The transverse-field Ising model on a 15-site fragment of the kagome lattice, at Γ = 1

With Pauli matrices on 15 sites, H = C − Γ Σ Xᵢ and C = Σ J ZᵢZⱼ over 20 bonds:
J = 1 on the path 8–9–…–12, 1–2, 1–3, 2–3, 3–5, 3–6, 4–5, 4–8, 5–6, 5–8, 6–7, 8–10, 10–13, 11–13, 13–14, 13–15, 14–15
Bound the lowest energy E₀.

Bounds are rounded outwards (lower ones down, upper ones up), and the values g(b) are rounded down before they are summed. Errors come from the printed bounds.

C is least, −8, in 1458 configurations, such as {3,7,8,12,13} down, which frustrates 1–2, 4–5, 5–6, 9–10, 10–11, 14–15. So −8 − 15×1 = −23 ≤ E₀ ≤ −15, the energy with every X = 1. Give each site half of its bonds' energy, of size at most ½Σ|J|. Xᵢ anticommutes with that, so E₀ ≥ −2×√(1² + 0.5²) − 6×√(1² + 1²) − 2×√(1² + 1.5²) − 5×√(1² + 2²) ≥ −25.508. That ignores frustration. Sharing out only 0.3C, and bounding the rest by C's minimum, E₀ ≥ −0.7×8 − 2×√(1² + 0.15²) − 6×√(1² + 0.3²) − 2×√(1² + 0.45²) − 5×√(1² + 0.6²) ≥ −21.911.

No off-diagonal element is positive, so E₀ ≥ min Hψ/ψ over configurations, for any ψ > 0 (Barta). Take ψ = r^(C/2) with r = 0.713. If flipping site i raises C by 2bᵢ, then Hψ/ψ = Σ g(bᵢ) with g(b) = −b/2 − 0.713ᵇ, which is at least −2.259 at b = 4, −1.863 at 3, −1.509 at 2, −1.213 at 1, −1 at 0, −0.903 at −1, −0.968 at −2, −1.259 at −3, −1.87 at −4. The worst configuration at each value of C:
C | configurations | down spins of the worst | Hψ/ψ
−8 | 1458 | {3,7,8,12,13} | 3g(4) + 4g(1) + 8g(0) ≥ −19.629
−6 | 2916 | {3,7,8,13} | 3g(4) + 2g(1) + 8g(0) + 2g(−1) ≥ −19.009
−4 | 4374 | {3,7,8,11} | 2g(4) + g(3) + 3g(1) + 6g(0) + 3g(−2) ≥ −18.924
−2 | 5832 | {1,8,12,13} | 2g(4) + g(2) + 2g(1) + 6g(0) + g(−1) + 2g(−2) + g(−3) ≥ −18.551
0 | 5346 | {3,7,12,13} | 2g(4) + 4g(1) + 4g(0) + 4g(−2) + g(−4) ≥ −19.112
2 | 4860 | {3,7,8} | 2g(4) + 2g(1) + 5g(0) + g(−1) + 3g(−2) + g(−3) + g(−4) ≥ −18.88
4 | 3510 | {1,2,5,6,12} | g(4) + g(2) + 3g(1) + 3g(0) + g(−1) + 4g(−2) + 2g(−4) ≥ −18.922
6 | 2160 | {1,2,5,6} | g(4) + g(2) + 2g(1) + 3g(0) + g(−1) + 4g(−2) + g(−3) + 2g(−4) ≥ −18.968
8 | 1350 | {3,7,12} | g(4) + 3g(1) + 2g(0) + g(−1) + 5g(−2) + 3g(−4) ≥ −19.251
10 | 540 | {3,7} | g(4) + 2g(1) + 2g(0) + g(−1) + 5g(−2) + g(−3) + 3g(−4) ≥ −19.297
12 | 306 | {1,7,12} | g(2) + 2g(1) + g(0) + 2g(−1) + 5g(−2) + 4g(−4) ≥ −19.061
14 | 72 | {1,7} | g(2) + g(1) + g(0) + 2g(−1) + 5g(−2) + g(−3) + 4g(−4) ≥ −19.107
16 | 38 | {7,12} | 2g(1) + 2g(−1) + 6g(−2) + 5g(−4) ≥ −19.39
18 | 4 | {7} | g(1) + 2g(−1) + 6g(−2) + g(−3) + 5g(−4) ≥ −19.436
20 | 2 | {} | 2g(−1) + 6g(−2) + 2g(−3) + 5g(−4) ≥ −19.482
So Barta's bound is E₀ ≥ −19.629.

The eigenvector certifies −18.36404 ≤ E₀ ≤ −18.36403. It has mean X ≈ 0.86, and weight ≈ 0.39 on the 1458 minima of C. Optimized Barta and Rayleigh bounds, with sizes counted after symmetry, and errors from that upper end relative to the 3.36403 that it gains below −15:
  log ψ ∝ C (1 parameter): −19.621 (37%) and −18.305 (1.8%)
  a weight per bond (9 parameters, 0.2 s): −19.072 (21%) and −18.321 (1.3%)
  + ZᵢZⱼ at distance 2 (20 parameters, 0.7 s): −18.609 (7.3%) and −18.3592 (0.14%)
  + all ZᵢZⱼ (43 parameters, 0.9 s): −18.555 (5.7%) and −18.3615 (0.075%)
  + any function of each bᵢ (50 parameters, 2 s): −18.425 (1.8%) and −18.3636 (0.013%)
Minimizing ⟨H⟩ subject only to ⟨O†O⟩ ≥ 0 needs no enumeration. It gives −18.762 (12%; 136 moments) with O spanned by 1 and single Paulis, −18.762 (12%; 300 moments) with bond ZZ too and −18.3702 (0.18%; 1902 moments, 2 s) with all bond strings.

The two simple lower bounds at other fields, each retuned, with wC shared out among the sites and the rest bounded by C's minimum:
Γ | w | anticommutation ≥ | r | Barta ≥ | E₀ ≤
0.25 | 0.05 | −11.51 | 0.51 | −10.57 | −9.92
3 | 0.85 | −49.73 | 0.8636 | −47.37 | −46.44
10 | 1 | −151.54 | 0.9529 | −150.86 | −150.47